Six-state clock model on the triangular lattice, with J₁, J₂ and J₄

The infinite triangular lattice consists of the integer points (x, y), with metric R² = x² + xy + y². Each site has an angle φ that is a multiple of 60°, and H = Σ 2J cos(φᵢ − φⱼ), counting each pair once, with couplings labelled by symmetry class.

class | R² | example | pairs per site
1 | 1 | (0,0) to (1,0) | 3
2 | 3 | (0,0) to (1,1) | 3
4 | 7 | (0,0) to (2,1) | 6

Bound the ground-state energy per site, E₀, for (J₁, J₂, J₄) = (−4, 1, 1) and (4, −1, 1).

With spatial averages C = ⟨2cos(φᵢ − φⱼ)⟩, the energy per site is E = 3J₁C₁ + 3J₂C₂ + 6J₄C₄. An inequality that holds in every state of a small cluster can be averaged over all the cluster's symmetry images. That makes it a linear constraint on these moments in any configuration, periodic or not. Below, a, b, c, … are the values on a cluster's sites, in order, and brackets give the classes of their pairs. Each step adds a constraint that the last optimum violates, and minimizes E again. The steps were picked from a wider search, with the final certificate known.

For (−4, 1, 1), E = −12C₁ + 3C₂ + 6C₄. Term by term, E ≥ −42 at the moments (C₁, C₂, C₄) = (2, −2, −2).
On the triangle a (0,0), b (1,0), c (1,1) [ab, bc in class 1; ac in 2], with [ab] for 2cos(a − b), −3[ab] + 2[ac] − 3[bc] ≥ −8 in all 6³ states, so L₁ = 4 − 3C₁ + C₂ ≥ 0. It was −4 at the last optimum; now linear programming gives E ≥ −30 at (2, 2, −2).
On the equilateral triangle a (3,0), b (0,1), c (1,3) [all pairs in class 4], [ab] + [ac] + [bc] ≥ −3 in all 6³ states, so L₂ = 1 + C₄ ≥ 0. It was −1; now E ≥ −24 at (2, 2, −1).
On (0,0), (1,0), (2,1) [ab in 1; bc in 2; ac in 4], −2[ab] + [ac] − [bc] ≥ −4 in all 6³ states, so L₃ = 4 − 2C₁ − C₂ + C₄ ≥ 0. It was −3; now E ≥ −111/5 at (7/5, 1/5, −1).
On the centred triangle a (1,−1), b (−1,0), c (0,0), d (0,1) [ac, bc, cd in 1; ab, ad, bd in 2], 2[ab] − 3[ac] + 2[ad] − 3[bc] + 2[bd] − 3[cd] ≥ −10 in all 6⁴ states, so L₄ = 10 − 9C₁ + 6C₂ ≥ 0. It was −7/5; now E ≥ −21 at (4/3, 1/3, −1).
On a (0,0), b (1,0), c (2,1), d (2,2), e (−1,3), add these lines, whose means follow the arrows:
  −2([ab] + [cd]) → −4C₁
  −3[bc] → −3C₂
  2([ac] + [bd]) + [ae] + [de] → 6C₄
Over 6⁵ states the least sum is −11, so L₅ = 11 − 4C₁ − 3C₂ + 6C₄ ≥ 0. It was −4/3; now E ≥ −337/17 at (20/17, 5/51, −1).
On a cluster of 5 sites, optimized weights (not listed), checked on all 6⁵ states, give L₆ = 80 − 26C₁ − 21C₂ + 49C₄ ≥ 0. It was −28/17; now E ≥ −2815/143 at (188/143, 131/429, −115/143).
The certificate is E + 2815/143 = (136/143)L₄ + (45/143)L₅ + (12/143)L₆, in which no term is negative. From above, a search of periodic cells suggests φ = 300° where y ≡ 0 mod 6; φ = 240° for 5; φ = 180° for 4; φ = 120° for 3; φ = 60° for 2; otherwise φ = 0° (6-site cell). Per cell 2cos(φᵢ − φⱼ) sums to 24 over 18, 6 over 18 and −24 over 36 pairs, and the moments are (4/3, 1/3, −2/3), so −2815/143 ≤ E₀ ≤ −19. The gap, (45/143)·(2/3) + (12/143)·(17/3) = 98/143, comes from L₅ = 2/3 and L₆ = 17/3. The search did not close it.
Relative to the ordering energy (a uniformly random configuration’s energy minus this one’s), 19, the gap went 121%, 58%, 26%, 17%, 11%, 4.3%, 3.6%, and dropping one constraint widens it to 15% (L₄), 3.9% (L₅) or 4.3% (L₆). The simpler choice of φ = 0° everywhere has moments (2, 2, 2), so the certificate's nonzero terms are L₄ = 4, L₅ = 9 and L₆ = 84, and it lies (136/143)·4 + (45/143)·9 + (12/143)·84 = 1957/143 above the lower bound.

For (4, −1, 1), E = 12C₁ − 3C₂ + 6C₄. With L₁ to L₆, E ≥ −36 at (−2, 2, −1).
On (0,0), (1,0), (0,1) [all pairs in class 1], [ab] + [ac] + [bc] ≥ −3 in all 6³ states, so L₇ = 1 + C₁ ≥ 0. It was −1; now E ≥ −24 at (−1, 2, −1).
The certificate is E + 24 = 6L₂ + 12L₇ + 3(2 − C₂). Take φ = 240° where x − y ≡ 0 mod 3; φ = 120° for 1; otherwise φ = 0° (3-site √3×√3 cell). Per cell 2cos(φᵢ − φⱼ) sums to −9 over 9, 18 over 9 and −18 over 18 pairs, which matches the optimum, so E₀ = −24.
Relative to the ordering energy, 24, the gap went 50%, 0, and dropping one constraint reopens it to 7.7% (L₂) or 50% (L₇). For general couplings the multipliers are 6J₄ on L₂, 3J₁ on L₇ and −3J₂ on (2 − C₂). Varying J₄ alone, the proof holds for J₄ ≥ 0.

The searches whose results were kept took 0.2 s.